Two-sided bounds on the π ionization energies of [3]dendralene

[3]Dendralene, C₆H₈, is the planar all-trans zigzag CH₂–CH–C(CH₂)–CH–CH₂, numbered 1 to 5 in that order, with C6 on C3. Its chain bonds lie in the yz plane at ±30° to +y, with the even atoms towards +z, and all its angles are 120°. Its bonds, and their symmetric copies, are C1–C2 = 1.35, C2–C3 = 1.50, C3–C6 = 1.36 and C–H = 1.09 Å. Ĥ is the Coulomb Hamiltonian of 6 π electrons (38 more are frozen) in 6 orbitals: π₁² π₂² π₃² of Hartree–Fock (RHF) in cc-pVDZ, and the 3 virtual π combinations closest to the STO-3G space. Its rounded integrals define a finite-basis problem, not the continuum one. Energies are in eV, with totals counted from E(RHF) = −231.798 Eh. The Fock levels are π₁ −12.63 (33% on C3), π₂ −10.13, π₃ −8.05 (36% on C6), π₄ 5.30 (34% on C6), π₅ 7.73 and π₆ 11.36 (35% on C3). Percentages are uncertified weights of orbitals on atoms and, below, of vectors in excitations i → a of the RHF determinant (only the largest are listed).

ψ is the lowest of 95 ¹A₁ states (in C₂v). Bound the vertical ionization energies I₁ ≤ I₂ ≤ …, counted within each symmetry, to ²B₁ and ²A₂ states of C₆H₈⁺ in the same orbitals, with trial spaces of up to n + 1 holes and n particles (1h, 2h1p, …) and sharp floors under higher levels. Bounds are rounded outwards. Widths are taken from the printed bounds; other table entries, intermediate steps and diagnostics use unrounded values.

As exceptions, the intervals for I + ε and comparisons between bounds come from the printed numbers. In the tables, the Ritz value θ₁ is an upper bound, and so is rounded up.

A converged Temple bound fixes ψ's energy at −2.1722. Counted from there, Ritz values θ_j are upper bounds on I_j. Let W be the Gram matrix of their residuals, with W₁₁ = σ₁². Let β_m be level m + 1, rounded down after an untimed diagonalization and proved by a Cholesky factorization, so that I_(m+1) ≥ β_m. If θ_m < β_m, the eigenvalues of the m×m matrix θ_j δ_jk − W_jk/√((β_m − θ_j)(β_m − θ_k)) are lower bounds on I₁ to I_m (Lehmann; Temple for m = 1).

²B₁ has 108 states, beginning with 91% π₃ hole, 63% π₁ hole, 46% π₃² → π₄ and 26% π₃² → π₆, and β₁ = 12.30, β₂ = 14.07 and β₃ = 16.33. The bare π₃ hole has θ = 8.047 + 2.172, and 14% of its variance is from 2h1p terms; its largest part is 14% π₁ π₂ π₃ → π₄ π₅. At 3h2p, θ₁ = 8.638, θ₂ = 12.546, W₁₁ = 2.336, W₂₂ = 5.550 and |W₁₂| = 0.5091. Temple gives I₁ ≥ 8.638 − 2.336/(12.30 − 8.638) > 7.99. For m = 2 the diagonal is 8.638 − 2.336/5.432 = 8.21 and 12.546 − 5.550/1.524 = 8.90, and the coupling 0.5091/√(5.432×1.524) = 0.177, so I₁ ≥ 8.16 and I₂ ≥ 8.94.
space | size | ms | θ₁ | σ₁ | I₁ ≥ (m = 1) | I₁ ≥ (m = 2) | I₁ ≥ (m = 3) | I₂ without β₁
1h | 2 | 0.2 | 10.22 | 5.66 | −5.20 | – | – | ≤ 14.81
2h1p | 16 | 0.2 | 9.80 | 5.07 | −0.47 | −20.31 | −8.34 | [5.69, 13.45]
3h2p | 54 | 0.3 | 8.64 | 1.53 | 7.99 | 8.16 | 7.84 | [8.94, 12.55]
4h3p | 92 | 0.4 | 8.61 | 1.15 | 8.24 | 8.36 | 8.43 | [11.99, 12.34]
5h4p | 106 | 0.6 | 8.5737 | 0.0353 | 8.5733 | 8.5734 | 8.5735 | [12.3025, 12.3088]
At 4h3p, m = 3 is 2.1 times as tight as Temple.

²A₂ has 102 states, beginning with 88% π₂ hole, 35% π₃² → π₅, 58% π₂ π₃ → π₄ and 23% π₂ π₃ → π₆, and β₁ = 14.79, β₂ = 15.47 and β₃ = 17.80. The bare π₂ hole has θ = 10.134 + 2.172, and 12% of its variance is from 2h1p terms; its largest part is 21% π₁ π₂ π₃ → π₄ π₆. At 2h1p, Temple gives I₁ ≥ 11.846 − 5.082²/(14.79 − 11.846) ≈ 3.07.
space | size | ms | θ₁ | σ₁ | I₁ ≥ (m = 1) | I₁ ≥ (m = 2) | I₁ ≥ (m = 3)
1h | 1 | 0.2 | 12.31 | 5.67 | −0.64 | – | –
2h1p | 14 | 0.2 | 11.85 | 5.08 | 3.07 | – | −0.09
3h2p | 51 | 0.2 | 10.58 | 1.64 | 9.93 | −179 | 9.18
4h3p | 88 | 0.4 | 10.54 | 1.24 | 10.17 | 10.20 | 10.31
5h4p | 101 | 0.4 | 10.4933 | 0.0406 | 10.4928 | 10.4928 | 10.4929
At 4h3p, m = 3 is 1.6 times as tight as Temple. At 3h2p, m = 2 is 290 times looser than Temple.

The best bounds, including those from β, compare with Koopmans' theorem (ε is the Fock level, as rounded) as follows, for the distinct tabulated levels enclosed to within 2 eV:
state | largest part | I | width/I | Koopmans' −ε | I + ε
1 ²B₁ | 91% π₃ hole | [8.5735, 8.5737] | 0.0023% | 8.05 | [0.5235, 0.5237]
1 ²A₂ | 88% π₂ hole | [10.4929, 10.4933] | 0.0038% | 10.13 | [0.3629, 0.3633]
2 ²B₁ | 63% π₁ hole | [12.3025, 12.3088] | 0.051% | 12.63 | [−0.3275, −0.3212]